The best order of 6 unequal ions in a linear harmonic trap

6 classical particles move on the x axis: 4 of kind A (charge q = 2, trap energy 0.5x²), 1 of kind B (charge q = 4, trap energy 0.5x²) and 1 of kind C (charge q = 9, trap energy 0.5x²). A pair at distance r adds qq′/r. Find the order in the ground state, and enclose its energy E₀.

Bounds, including the cost of other orders, are rounded outwards (lower ones down, upper ones up), and the closest rival's energy down and its slack up. Percentages come from the printed bounds.

Clusters first. Write each trap energy as kx²/2. The k total 6, so Lagrange's identity bounds the trap energy below by Σ_pairs kk′r²/12, and each pair can be minimized alone.
pair | number | energy | best r | minimum
AA | 6 | (1/12)r² + 4/r | 2.884 | 2.0801
AB | 4 | (1/12)r² + 8/r | 3.634 | 3.3019
AC | 4 | (1/12)r² + 18/r | 4.762 | 5.6696
BC | 1 | (1/12)r² + 36/r | 6 | 9.0000
So E₀ ≥ 57.36. The sum of a triple's three such pair energies has the minimum (certified as below) AAA 6.962 (×4), AAB 9.413 (×6), AAC 14.154 (×6), BAC 18.475 (×4). Each pair lies in 4 triples, and dividing the total by 4 gives E₀ ≥ 60.78. The 15 clusters of 4, divided by 6, give 63.31. The 6 clusters of 5, divided by 4, give 65.31.

In a fixed order each pair energy is convex in x′ − x, so it lies above its tangent at trial positions, a constant force qq′/r². The particles then decouple. With G the net force on one from the others, minimizing kx²/2 − Gx gives E ≥ E_trial − Σ (kx − G)²/(2k) for that whole order. Take BAAAAC at −4, −2, −0.8, 0.4, 1.7, 4.6. For each later particle, a row gives the distance, the pair energy and the force on that particle.
B₁ | 2, 4, 2 | 3.2, 2.5, 0.781 | 4.4, 1.818, 0.413 | 5.7, 1.404, 0.246 | 8.6, 4.186, 0.487
A₂ | 1.2, 3.333, 2.778 | 2.4, 1.667, 0.694 | 3.7, 1.081, 0.292 | 6.6, 2.727, 0.413
A₃ | 1.2, 3.333, 2.778 | 2.5, 1.6, 0.64 | 5.4, 3.333, 0.617
A₄ | 1.3, 3.077, 2.367 | 4.2, 4.286, 1.02
A₅ | 2.9, 6.207, 2.14
particle | G | kx | slack
B₁ | −3.927 | −4 | 0.0027
A₂ | −2.177 | −2 | 0.016
A₃ | −0.476 | −0.8 | 0.052
A₄ | 0.498 | 0.4 | 0.0048
A₅ | 1.405 | 1.7 | 0.044
C₆ | 4.677 | 4.6 | 0.0030
The rows' pair energies sum to 13.908 + 8.808 + 8.266 + 7.363 + 6.207, and the trap adds 22.425. The minimum for BAAAAC is therefore in [66.85, 66.98].

trial for BAAAAC | lower | upper | gap/E₀
equal spacing 1.7 from −4.25, matched to the equilibrium | 29 | 72 | 64%
equilibrium rounded to 0.1 | 66.85 | 66.98 | 0.19%
equilibrium rounded to 0.01 | 66.96462 | 66.96521 | 0.00088%
equilibrium rounded to 0.001 | 66.965138 | 66.965153 | 2.2×10⁻⁵%
Measured from the final upper bound, the cluster bounds leave 14%, 9.2%, 5.5% and 2.5%.

The closest rival, ABAAAC, taken at −3.9, −2.3, −0.7, 0.5, 1.7, 4.7, has the unbalanced forces −0.193, 0.045, 0.126, −0.293, 0.4, −0.084, so it can't go below its energy less its slack, 70.028 − 0.155 = 69.873. Certifying all 15 orders (up to reflection) at their equilibria, in interval arithmetic, took 0.03 s.
rank | order | spacings | E, at least
1 | BAAAAC | 1.98, 1.23, 1.18, 1.26, 2.94 | 66.965150
2 | ABAAAC | 1.63, 1.62, 1.19, 1.25, 2.94 | 70.01
3 | AAAABC | 1.36, 1.19, 1.16, 1.60, 3.33 | 71.21
4 | AABAAC | 1.35, 1.48, 1.52, 1.26, 2.95 | 71.48
5 | AAABAC | 1.35, 1.19, 1.48, 1.58, 2.96 | 71.86
6 | ACAAAB | 2.10, 2.28, 1.20, 1.22, 1.97 | 75.97
7 | AAAACB | 1.35, 1.18, 1.17, 2.23, 2.88 | 77.61
8 | ABAACA | 1.61, 1.61, 1.21, 2.28, 2.09 | 79.22
9 | AACAAB | 1.34, 1.98, 2.07, 1.24, 1.97 | 79.98
10 | AAACAB | 1.33, 1.19, 2.02, 2.07, 1.99 | 80.48
11 | AABACA | 1.33, 1.46, 1.55, 2.30, 2.07 | 80.93
12 | AAABCA | 1.33, 1.17, 1.46, 2.69, 2.05 | 81.67
13 | AACABA | 1.33, 1.97, 2.10, 1.64, 1.58 | 83.48
14 | AAACBA | 1.33, 1.18, 2.00, 2.54, 1.56 | 84.38
15 | AABCAA | 1.31, 1.44, 2.51, 1.95, 1.32 | 85.55
The first equilibrium's energy is at most 66.965151. So 66.965150 ≤ E₀ ≤ 66.965151, and the ground state is BAAAAC. Any inequivalent order costs at least 3.0 more, about 4.5% of E₀.